A Delsarte–Yudin test of a set of 3 × 3 × 3 product states as a ground state of −ln r on ℂP⁷

N = 27 pure states of a system with 8 levels act as classical particles. Unit vectors x and y have the distance r = √(1 − |⟨x,y⟩|²). The energy E sums −ln r over all 351 pairs, and E₀ is its minimum. The candidate is the products of one each of a qubit's 3 trine states, a qubit's 3 trine states and a qubit's 3 trine states.

Bounds are rounded outwards (lower ones down, upper ones up). Unlike other decimals, differences from a bound (also as percentages) use its printed value.

Squared overlaps multiply. Within the factors they are 1 (×1), 1/4 (×2); 1 (×1), 1/4 (×2); 1 (×1), 1/4 (×2).

With t = |⟨x,y⟩|², a pair has f(t) = −½ ln(1 − t). The zonal polynomials of ℂP⁷ are P₁ = (8t − 1)/7, P₂ = (45t² − 18t + 1)/28, P₃ = (220t³ − 165t² + 30t − 1)/84, P₄ = (1001t⁴ − 1144t³ + 396t² − 44t + 1)/210, P₅ = (4368t⁵ − 6825t⁴ + 3640t³ − 780t² + 60t − 1)/462, … Decimals are calculated from unrounded values, and then rounded.
t | partners n | f | P₁ | P₂ | P₃ | P₄ | P₅
1/64 | 8 | 0.00787418 | −1/8 | 427/16384 | −1781/262144 | 0.0019280 | −0.00051828
1/16 | 12 | 0.0322693 | −1/14 | 13/7168 | 97/28672 | −2041/917504 | 1343/1261568
1/4 | 6 | 0.143841 | 1/7 | −11/448 | −1/224 | 67/17920 | −23/39424
So E/N = ½ Σ n f = 0.65664. The candidate's structure factors S_k = 1 + Σ n P_k are S₁ = 0, S₂ = 15525/14336, S₃ = 220077/229376, S₄ = 1.0112, S₅ = 1.0051, so it's a 1-design. Any configuration's S_k are sums of squares, and for h = Σ c_k P_k,
2E/N = 27c₀ − h(1) + Σ n (f − h) + Σ_(k≥1) c_k S_k.
A bound needs h ≤ f and c₁, c₂, … ≥ 0.

Interpolating f at its own 1/64, 1/64, 1/16, 1/16, 1/4, 1/4 gives Newton coefficients 0.00787418, 0.507937, 0.266494, 0.187963, 0.178293, 0.183716, and h = 0.0713946 + 0.561351 P₁ + 0.295429 P₂ + 0.176475 P₃ + 0.0819681 P₄ + 0.0194315 P₅. It proves E₀/N ≥ 0.3608, and misses the candidate by (c₂S₂ + c₃S₃ + c₄S₄ + c₅S₅)/2 ≈ 0.296.

With S₁ = 0 the 26 partners have the mean t = 19/208, so Jensen's inequality suggests a tangent nearby. At t = 1/10, f = 0.0526803 and f′ = 0.555556, so the tangent is h = 0.0665691 + 0.486111 P₁. The slack f − h = (t − 1/10)² f⁽²⁾(ξ)/2 is nonnegative, like every derivative of f. Hence E₀/N ≥ (27c₀ − h(1))/2 ≈ (27 × 0.0665691 − 0.55268)/2, and
0.6223 ≤ E₀/N ≤ 0.6567.

These bounds differ by 0.0344, which is 13% of the 0.272 saved over random positions. Of the slack, 24.1% comes from t = 1/64, 7.4% from t = 1/16 and 68.5% from t = 1/4. The candidate is not a ground state: numerical descent reaches a verified E/N ≤ 0.6228, which is below the candidate's E/N by 0.0338, or 98% of the gap. So 0.6223 ≤ E₀/N ≤ 0.6228.